The magnetization curve of the spin-(1, ½) Heisenberg cross-coupled ladder with single-ion anisotropy

Each cell n ∈ ℤ has spins aₙ and bₙ of lengths 1 and ½ (ħ = 1), and

H = H₀ − h Sᶻ_total, with H₀ = Σₙ [aₙ·aₙ₊₁ + bₙ·bₙ₊₁ + 1.5 aₙ·bₙ + aₙ·bₙ₊₁ + bₙ·aₙ₊₁ + (aᶻₙ)²].

Bound M, the ground state's Sᶻ per cell, for h ≥ 0.

Bounds on energies, M and h are rounded outwards (lower ones down, upper ones up). Widths come from the printed bounds.

Let e(h) be the ground-state energy per cell. At h = 4.8, the translates of

K = a₁·a₂ + b₁·b₂ + 0.75 a₁·b₁ + 0.75 a₂·b₂ + a₁·b₂ + b₁·a₂ + 0.5 (aᶻ₁)² + 0.5 (aᶻ₂)² − 2.4 aᶻ₁ − 2.4 aᶻ₂ − 2.4 bᶻ₁ − 2.4 bᶻ₂

add up to H. The lowest sectors of K begin at −2.392 for total Sᶻ = 0 (10 states), −3.906 for 1 (8), −(309 + 5√33)/80 ≈ −4.222 for 2 (4) and −3.2 for 3 (1). So e(4.8) ≥ −4.222.

Below, L ≤ e comes in the same way from clusters of up to nine spins, with optimized weights. These are separate certificates, which are not printed, and L(4.8) = −3.894 improves on the bound from K. A matrix-product state with ⟨H₀⟩ ≤ ε and magnetization m (both rounded safely) gives e ≤ U = ε − hm, rounded up. Reversing all spins shows that M ≥ 0 for h > 0. A ground state at h is a trial state at h′, so (h′ − h)M ≤ U(h) − L(h′), and the best h′ on each side gives the last column. A cluster certificate proves M = 1.5 for h > 6.844.

h | ε | m | U | L | proved M
0 | −1.5383 | 0 | −1.5383 | −1.649 | within ±0.21
0.6 | −1.5051 | 0.1099 | −1.571 | −1.676 | 0 to 0.31
1.2 | −1.4008 | 0.2254 | −1.6712 | −1.779 | 0.01 to 0.43
1.8 | −1.218 | 0.3471 | −1.8427 | −1.938 | 0.13 to 0.55
2.4 | −0.9505 | 0.4744 | −2.089 | −2.183 | 0.25 to 0.67
3 | −0.5993 | 0.6044 | −2.4125 | −2.493 | 0.39 to 0.79
3.6 | −0.1722 | 0.7339 | −2.8142 | −2.887 | 0.53 to 0.90
4.2 | 0.3193 | 0.86 | −3.2927 | −3.358 | 0.67 to 1.01
4.8 | 0.856 | 0.9793 | −3.8446 | −3.894 | 0.81 to 1.12
5.4 | 1.4302 | 1.0919 | −4.466 | −4.517 | 0.95 to 1.20
6 | 2.0999 | 1.2093 | −5.1559 | −5.184 | 1.06 to 1.33
6.6 | 3.0242 | 1.3556 | −5.9227 | −5.95 | 1.23 to 1.47
7.2 | 4 | 1.5 | −6.8 | −6.8 | 1.5

The trial magnetization rises at every step of this grid until it saturates.

At h = 3.6, the rows 3 and 4.8 give (−2.493 + 2.8142)/0.6 ≤ M ≤ (−2.8142 + 3.894)/1.2. That interval depends on the cluster (a run of sites in the order a₁, b₁, a₂, …) as follows.

best of up to three clusters of each length, by the sum of both L | L(3) | L(4.8) | M(3.6) | width, as a part of saturation | time
a₁…b₂ | −3.006 | −4.222 | 0 to 1.18 | 79% | 0.04 s
a₁…a₃ | −2.703 | −4.003 | 0.18 to 1.00 | 55% | 0.07 s
a₁…b₃ | −2.603 | −3.97 | 0.35 to 0.97 | 41% | 0.1 s
a₁…a₄ | −2.543 | −3.942 | 0.45 to 0.94 | 33% | 0.5 s
a₁…b₄ | −2.511 | −3.929 | 0.50 to 0.93 | 29% | 0.8 s
first table (up to 9 spins) | −2.493 | −3.894 | 0.53 to 0.90 | 25% | 8 s

The rounded table can't prove an exactly flat plateau, but it limits how wide one can be. A state of magnetization M has ⟨H₀⟩ ≥ L + hM for every row of the first table. To be a ground state it must lie at or below every trial energy, which is possible only between the fields listed here for chosen values of M.

M | ⟨H₀⟩ ≥ | lowest h | highest h
0 | −1.649 | 0 | (−1.4008 + 1.649)/0.2254 ≤ 1.11
1/2 | −0.983 | (−0.983 + 1.218)/(0.5 − 0.3471) ≥ 1.53 | (−0.1722 + 0.983)/(0.7339 − 0.5) ≤ 3.47
1 | 0.906 | (0.906 − 0.3193)/(1 − 0.86) ≥ 4.19 | (1.4302 − 0.906)/(1.0919 − 1) ≤ 5.71